Closed-form bounds for a benzenoid C₃₄H₂₀ hydrocarbon of eight rings in the Hubbard model

The molecule is C₃₄H₂₀, with the SMILES c1ccc2c(c1)ccc1cc3c(ccc4ccc5ccc6c7ccccc7ccc6c5c43)cc12. Its 34 carbons, numbered in that order, have one π orbital each, and the 41 bonds are 1–2–3–4–5–6, 7–8–…–32, 33–34, 1–6, 4–34, 5–7, 9–34, 11–32, 12–33, 15–32, 18–31, 21–30 and 22–27. The Hamiltonian is H = −t Σ hᵢⱼ + U Σ nᵢ↑nᵢ↓, where hᵢⱼ = Σσ (c†ᵢσ cⱼσ + h.c.) hops along a bond. Here t = 1 and U = 8, so energies are in units of t.

We bracket E₀, the lowest energy of this finite lattice model with 34 π electrons, from the bond graph and its spectrum. Working figures are rounded, while bounds come from interval arithmetic.

Bounds are rounded outwards (lower ones down, upper ones up), and working figures to the nearest. Gaps and percentages come from the printed bounds.

The graph is bipartite, with the 17 atoms 1, 3, 5, 8, 10, 12, 14, 16, 18, 20, 22, 24, 26, 28, 30, 32 and 34 on one sublattice and 17 on the other, so by Lieb's theorem the ground state has spin 0. Its adjacency matrix A has no zero eigenvalues, and the eigenvalues are ±x, where y = x² solves y¹⁷ − 41y¹⁶ + 758y¹⁵ − … − 2500 = 0. So x = 2.5901, 2.4515, 2.2898, 2.0418, 1.8174, 1.6418, 1.5470, 1.4142 (twice), 1.2590, 1.2071, 1, 0.9412, 0.7611, 0.6707, 0.5778 and 0.4324. Dropping the repulsion gives E₀ ≥ −2Σx ≥ −48.115.

Langer and Mattis's bound splits H − 68 by spin, into two copies of Tσ + 2Σsᵢ(nᵢσ − ½), where Tσ is one spin's hopping and sᵢ = 2nᵢ,−σ − 1 = ±1 is conserved. With s the diagonal matrix of those signs, each is at least −½tr√(A² + 4 − 2(As + sA)). Changing sign on one sublattice reverses only the last term, so by concavity it can be dropped:
E₀ ≥ 68 − tr√(A² + 4) ≈ 68 − 2(3.2724 + 3.1638 + 3.0403 + 2.8581 + 2.7024 + 2.5876 + 2.5285 + 2×2.4495 + 2.3633 + 2.3360 + 2.2361 + 2.2104 + 2.1399 + 2.1095 + 2.0818 + 2.0462) = −17.1506, and the certified bound is E₀ ≥ −17.151.

Counting closed walks avoids the eigenvalues. From tr A² = 82, Jensen's inequality gives E₀ ≥ 68 − 34√(41/17 + 4) ≥ −18.093. The graph has 41 bonds, 62 two-bond paths, 95 three-bond paths, 14 three-armed stars and eight 6-cycles, so tr A⁴ = 2×41 + 4×62 = 330 and tr A⁶ = 2×41 + 12×62 + 6×95 + 12×14 + 12×8 = 1660. The Gauss rule with these moments of y = x² has nodes at the roots of 1124y² − 7345y + 6805, 1.1176 and 5.4171, with weights 23.7660 and 10.2340. It can only overestimate √(y + 4), whose fourth derivative is negative, so E₀ ≥ −17.170, which recovers 98% of the 0.942 that Jensen lost.

For upper bounds, let the two spins fill the negative levels of −A with opposite staggered potentials ±Δ. At Δ = 3.7, with ω = √(x² + Δ²), each eigenvalue ±x contributes −x²/ω to the hopping energy and Δ/ω to the total staggered moment.

x | eigenvalues | ω | x²/ω | Δ/ω
2.5901 | 2 | 4.5165 | 1.4854 | 0.8192
2.4515 | 2 | 4.4385 | 1.3540 | 0.8336
2.2898 | 2 | 4.3512 | 1.2050 | 0.8503
2.0418 | 2 | 4.2260 | 0.9865 | 0.8755
1.8174 | 2 | 4.1222 | 0.8013 | 0.8976
1.6418 | 2 | 4.0479 | 0.6659 | 0.9141
1.5470 | 2 | 4.0104 | 0.5968 | 0.9226
1.4142 | 4 | 3.9611 | 0.5049 | 0.9341
1.2590 | 2 | 3.9083 | 0.4056 | 0.9467
1.2071 | 2 | 3.8919 | 0.3744 | 0.9507
1.0000 | 2 | 3.8328 | 0.2609 | 0.9654
0.9412 | 2 | 3.8178 | 0.2320 | 0.9691
0.7611 | 2 | 3.7775 | 0.1533 | 0.9795
0.6707 | 2 | 3.7603 | 0.1196 | 0.9840
0.5778 | 2 | 3.7448 | 0.0892 | 0.9880
0.4324 | 2 | 3.7252 | 0.0502 | 0.9932

The hopping energy is −19.5798, and the moment per atom is m = 0.92692. Each atom's double occupancy is (1 − mᵢ²)/4, and uneven moments only lower the total, so this spin-density wave's repulsion is at most 68(1 − m²) ≈ 9.5757, and E₀ ≤ −10.004. A self-consistent unrestricted determinant reaches −10.017, with |n↑ − n↓| = 0.94 (1, 2, 3, 6, 7, 8, 10, 13, 14, 16, 17, 19, 20, 23, 24, 25, 26, 28, 29, 33) and 0.91 (4, 5, 9, 11, 12, 15, 18, 21, 22, 27, 30, 31, 32, 34) on the atoms in brackets.

A product of singlets puts the six-electron ground state on the hexagons {1, 2, 3, 4, 5, 6}, {9, 10, 11, 12, 33, 34}, {15, 16, 17, 18, 31, 32} and {21, 22, 27, 28, 29, 30} (at most −2.0481 each) and the two-electron one on 7–8, 13–14, 19–20, 23–24 and 25–26 (4 − √20 = −0.47214 each). The other 12 bonds average to zero, so E₀ ≤ −10.553.

With the product of singlets, −17.151 ≤ E₀ ≤ −10.553, a gap of 63% of that state's binding energy from separate atoms. Redoing the closed-form constructions at other U, with Δ retuned (to 0, the free determinant, for U ≤ 2), gives:

U | E₀ ≥ | ≤ spin-density wave | ≤ product of singlets | gap to the best of these
0.5 | −44.105 | −43.864 | −37.928 | 0.55%
1 | −40.557 | −39.614 | −34.212 | 2.4%
2 | −34.661 | −31.114 | −27.817 | 11%
4 | −26.335 | −18.774 | −18.816 | 40%
16 | −9.690 | −5.092 | −5.472 | 77%